The first heavy-hole miniband of a Ge/SiGe superlattice with four layers in 8.8 nm

At zero in-plane momentum, a heavy hole's envelope u(z) has H = −(d/dz) p (d/dz) + V, with p = (38.1/m) meV nm² for a relative mass m. These model layers repeat without end:

layer | material | d (nm) | V (meV) | m
1 | Si0.3Ge0.7 | 1.5 | 210 | 0.22
2 | Ge | 3.5 | 0 | 0.2
3 | Si0.3Ge0.7 | 0.8 | 210 | 0.22
4 | Ge | 3 | 0 | 0.2

Enclose miniband 1 for all Bloch vectors, in meV.

All bounds are rounded outwards (lower ones down, upper ones up). Widths, gaps and percentages come from the printed bounds.

A free (Neumann) cut lets u jump, so it can only lower the levels. A hard (Dirichlet) one forces u = 0, and can only raise them. Neither leaves any dependence on the Bloch vector. Cutting all four interfaces leaves boxes with levels V + p(jπ/d)², from j = 0 if free and j = 1 if hard. Here p ≈ 173.2, 190.5, 173.2, 190.5 and pπ²/d² ≈ 759.7, 153.5, 2671, 208.9. Rounded outwards, the free levels start 0, 0 and the hard ones 154, 209.

Cutting through the middles of layers 1 and 3 leaves two wells.

between layers | lowest free levels ≥ | lowest hard levels ≤
1 and 3 | 38.0, 175.0 | 89.2, 356.5
3 and 1 | 44.6 | 112.4

Sorted, these put miniband 1 in [38.0, 89.2] and miniband 2 above 44.6, which doesn't separate them.

Each level is certified by a count. A layer's solution with end values u and w gives ⟨H − E⟩ = a(u² + w²) − 2buw, where q = √(|E − V|/p), a = pq cot qd and b = pq/sin qd (hyperbolic if E < V). Adding these forms gives an exact Schur complement, a cyclic matrix in which neighbouring interfaces couple by −b (the last by +b if u is antiperiodic). So the levels below E number Σ ⌊qd/π⌋, over layers with E > V, plus that matrix's negative pivots (Wittrick–Williams).

By Floquet theory the bottom of miniband 1 is the first periodic level. At E = 40.8, with p and q unrounded in the later columns:

layer | E − V | q | qd | a | b
1 | −169.2 | 0.9884 | 1.483 | 189.79 | 81.95
2 | 40.8 | 0.4628 | 1.620 | −4.32 | 88.27
3 | −169.2 | 0.9884 | 0.791 | 259.82 | 195.46
4 | 40.8 | 0.4628 | 1.388 | 16.26 | 89.65

From the interface before layer 1, the diagonal is 206.05, 185.47, 255.50, 276.08 and the corner entry −89.65. These rounded entries have pivots 206, 153, 205, 0.55, of the same signs as the exact ones, so the count is 0 + 0 = 0 and the bottom is above 40.8.

The top of miniband 1 is the first antiperiodic level. At E = 53.4:

layer | E − V | q | qd | a | b
1 | −156.6 | 0.9509 | 1.426 | 184.845 | 83.948
2 | 53.4 | 0.5294 | 1.853 | −29.251 | 105.016
3 | −156.6 | 0.9509 | 0.761 | 256.710 | 196.926
4 | 53.4 | 0.5294 | 1.588 | −1.770 | 100.875

From the interface before layer 1, the diagonal is 183.075, 155.594, 227.459, 254.940 and the corner entry 100.875. These rounded entries have pivots 183, 117, 133, −0.21, of the same signs as the exact ones, so the count is 0 + 1 = 1 and the top is below 53.4.

Bisecting on the same count gives the levels for each choice of cut:

cut at | bottom ≥ | top ≤ | excess over the last row's width | time
every interface | 0 | 154 | 1129% | –
every barrier | 38.0 | 89.2 | 309% | 0.1 s
middle of layer 1 only | 40.73 | 53.79 | 4.2% | 59 ms on average
middle of layer 2 only | 39.5 | 67.0 | 119% | –
middle of layer 3 only | 40.2 | 69.2 | 131% | –
middle of layer 4 only | 39.5 | 57.8 | 46% | –
no cut | 40.85 | 53.38 | – | 40 ms

The free cut in layer 3 loses about 0.65 at the bottom. Adding γu² just after it and subtracting γu² just before it changes nothing in the uncut crystal, but makes the bound 40.69 at γ = −6.4, 40.85 at γ = −13 and 40.09 at γ = −26 meV nm. These γ are chosen from the uncut crystal's edge state, as about half, once and twice its p(du/dz)/u ≈ −12.8 there.

With no cut, the bottom is also at most 40.86 and the top at least 53.37, so the width lies in [12.51, 12.53]. Miniband 2 starts in [72.33, 72.34], so the gap above lies in [18.95, 18.97].